Does a sum of classical squares stay positive?

(a) On the line, with [x, p] = i, let H be the Weyl-ordered operator with the symbol h = (x²/2 + p² − 1)² + (1/4)(x² − 1)². Prove or refute the claim H ≥ 0, and enclose E₀, the infimum of ⟨H⟩.
(b) As in (a), with h = (x²/2 + p² − 1)² + (1/2)(x² − 1)².
(c) As in (a), with h = (x²/2 + p² − 1)² + 4(x² − 1)².

Bounds are rounded outwards (lower ones down, upper ones up). Gaps and percentages come from the rounded numbers as printed.

(a) Expanded, h = x⁴/2 + x²p² + p⁴ − 3x²/2 − 2p² + 5/4. Weyl ordering turns x²p² into px²p − 1/2. So H = p⁴ + px²p − 2p² + (1/2)x⁴ − (3/2)x² + 3/4.

H is real, so take ψ real. Products are reduced by parts: ∫fψψ′ = −½∫f′ψ², ∫fψ′ψ″ = −½∫f′ψ′² and ∫fψψ″ = ∫(½f″ψ² − fψ′²).

The squares
  ‖ψ″ − (1/2)x²ψ + ψ‖² = ⟨p⁴ + px²p − 2p² + (1/4)x⁴ − x²⟩
  (1/4)‖x²ψ − ψ‖² = ⟨(1/4)x⁴ − (1/2)x² + 1/4⟩
add up to ⟨H − 1/2⟩, so E₀ ≥ 1/2 = 0.5.

The state e^(−2x²/5) has ⟨p⁴⟩ = 12/25, ⟨px²p⟩ = 3/4, ⟨p²⟩ = 2/5, ⟨x⁴⟩ = 75/64 and ⟨x²⟩ = 5/8, so E₀ ≤ 12/25 + 3/4 − 4/5 + 75/128 − 15/16 + 3/4 = 2651/3200 < 0.829.

So 0.500 ≤ E₀ ≤ 0.829, a gap of 40% of |E₀|. Numerically (uncertified) E₀ ≈ 0.8206. On the same scale the lower bound misses it by 39%, and the upper by 1.0%. The claim holds here. It can fail: the symbol x²p² gives px²p − 1/2, whose infimum is −1/4.

(b) Expanded, h = 3x⁴/4 + x²p² + p⁴ − 2x² − 2p² + 3/2. So H = p⁴ + px²p − 2p² + (3/4)x⁴ − 2x² + 1.

The squares
  ‖ψ″ − (1/2)x²ψ + ψ‖² = ⟨p⁴ + px²p − 2p² + (1/4)x⁴ − x²⟩
  (1/2)‖x²ψ − ψ‖² = ⟨(1/2)x⁴ − x² + 1/2⟩
add up to ⟨H − 1/2⟩, so E₀ ≥ 1/2 = 0.5.

Mixing xψ′ into the squares does better:
  ‖ψ″ + (43/50)x²ψ + (41/25)xψ′ + (39/50)ψ‖² = ⟨p⁴ + (606/625)px²p − (16/5)p² + (1849/2500)x⁴ − (1806/625)x² + 2623/2500⟩
  (13/1250)‖x²ψ + (12/13)xψ′ − (27/26)ψ‖² = ⟨(72/8125)px²p + (13/1250)x⁴ − (63/1250)x² + 1377/65000⟩
  (7/325)‖xψ′ + (1/2)ψ‖² = ⟨(7/325)px²p − 7/1300⟩
  (6/5)‖ψ′ + (53/60)xψ‖² = ⟨(6/5)p² + (2809/3000)x² − 53/50⟩
  (11/3000)‖xψ‖² = ⟨(11/3000)x²⟩
These add up to ⟨H − 199/200⟩, so E₀ ≥ 199/200 = 0.995.

The state e^(−5x²/12) has ⟨p⁴⟩ = 25/48, ⟨px²p⟩ = 3/4, ⟨p²⟩ = 5/12, ⟨x⁴⟩ = 27/25 and ⟨x²⟩ = 3/5, so E₀ ≤ 25/48 + 3/4 − 5/6 + 81/100 − 6/5 + 1 = 419/400 = 1.0475.

The state (1 + x²/4)e^(−5x²/8) has ⟨p⁴⟩ = 1475/2624, ⟨px²p⟩ = 131/164, ⟨p²⟩ = 145/328, ⟨x⁴⟩ = 188/205 and ⟨x²⟩ = 70/123, so E₀ ≤ 1475/2624 + 131/164 − 145/164 + 141/205 − 140/123 + 1 = 40397/39360 < 1.0264.

So 0.9950 ≤ E₀ ≤ 1.0264, a gap of 3.1% of |E₀|. Numerically (uncertified) E₀ ≈ 1.02265. On the same scale the lower bounds 0.5000 and 0.9950 miss it by 51% and 2.7%, and the upper bounds 1.0475 and 1.0264 by 2.4% and 0.37%. The claim holds here.

(c) Expanded, h = 17x⁴/4 + x²p² + p⁴ − 9x² − 2p² + 5. So H = p⁴ + px²p − 2p² + (17/4)x⁴ − 9x² + 9/2.

The squares
  ‖ψ″ − (1/2)x²ψ + ψ‖² = ⟨p⁴ + px²p − 2p² + (1/4)x⁴ − x²⟩
  4‖x²ψ − ψ‖² = ⟨4x⁴ − 8x² + 4⟩
add up to ⟨H − 1/2⟩, so E₀ ≥ 1/2 = 0.5.

Mixing xψ′ into the squares does better:
  ‖ψ″ + (103/50)x²ψ + (113/50)xψ′ + (18/25)ψ‖² = ⟨p⁴ + (2469/2500)px²p − (37/10)p² + (10609/2500)x⁴ − (27501/2500)x² + 1882/625⟩
  (4/625)‖x²ψ + (11/16)xψ′ − (1/2)ψ‖² = ⟨(121/40000)px²p + (4/625)x⁴ − (49/2500)x² + 19/5000⟩
  (3/320)‖xψ′ + (8/5)ψ‖² = ⟨(3/320)px²p + 9/1000⟩
  (17/10)‖ψ′ + (92/85)xψ‖² = ⟨(17/10)p² + (4232/2125)x² − 46/25⟩
  (121/4250)‖xψ‖² = ⟨(121/4250)x²⟩
These add up to ⟨H − 829/250⟩, so E₀ ≥ 829/250 = 3.316.

The state e^(−2x²/3) has ⟨p⁴⟩ = 4/3, ⟨px²p⟩ = 3/4, ⟨p²⟩ = 2/3, ⟨x⁴⟩ = 27/64 and ⟨x²⟩ = 3/8, so E₀ ≤ 4/3 + 3/4 − 4/3 + 459/256 − 27/8 + 9/2 = 939/256 < 3.668.

The state (1 + x²/2)e^(−7x²/8) has ⟨p⁴⟩ = 637/704, ⟨px²p⟩ = 37/44, ⟨p²⟩ = 49/88, ⟨x⁴⟩ = 4/7 and ⟨x²⟩ = 106/231, so E₀ ≤ 637/704 + 37/44 − 49/44 + 17/7 − 318/77 + 9/2 = 1537/448 < 3.431.

So 3.316 ≤ E₀ ≤ 3.431, a gap of 3.4% of |E₀|. Numerically (uncertified) E₀ ≈ 3.3892. On the same scale the lower bounds 0.500 and 3.316 miss it by 85% and 2.2%, and the upper bounds 3.668 and 3.431 by 8.2% and 1.2%. The claim holds here.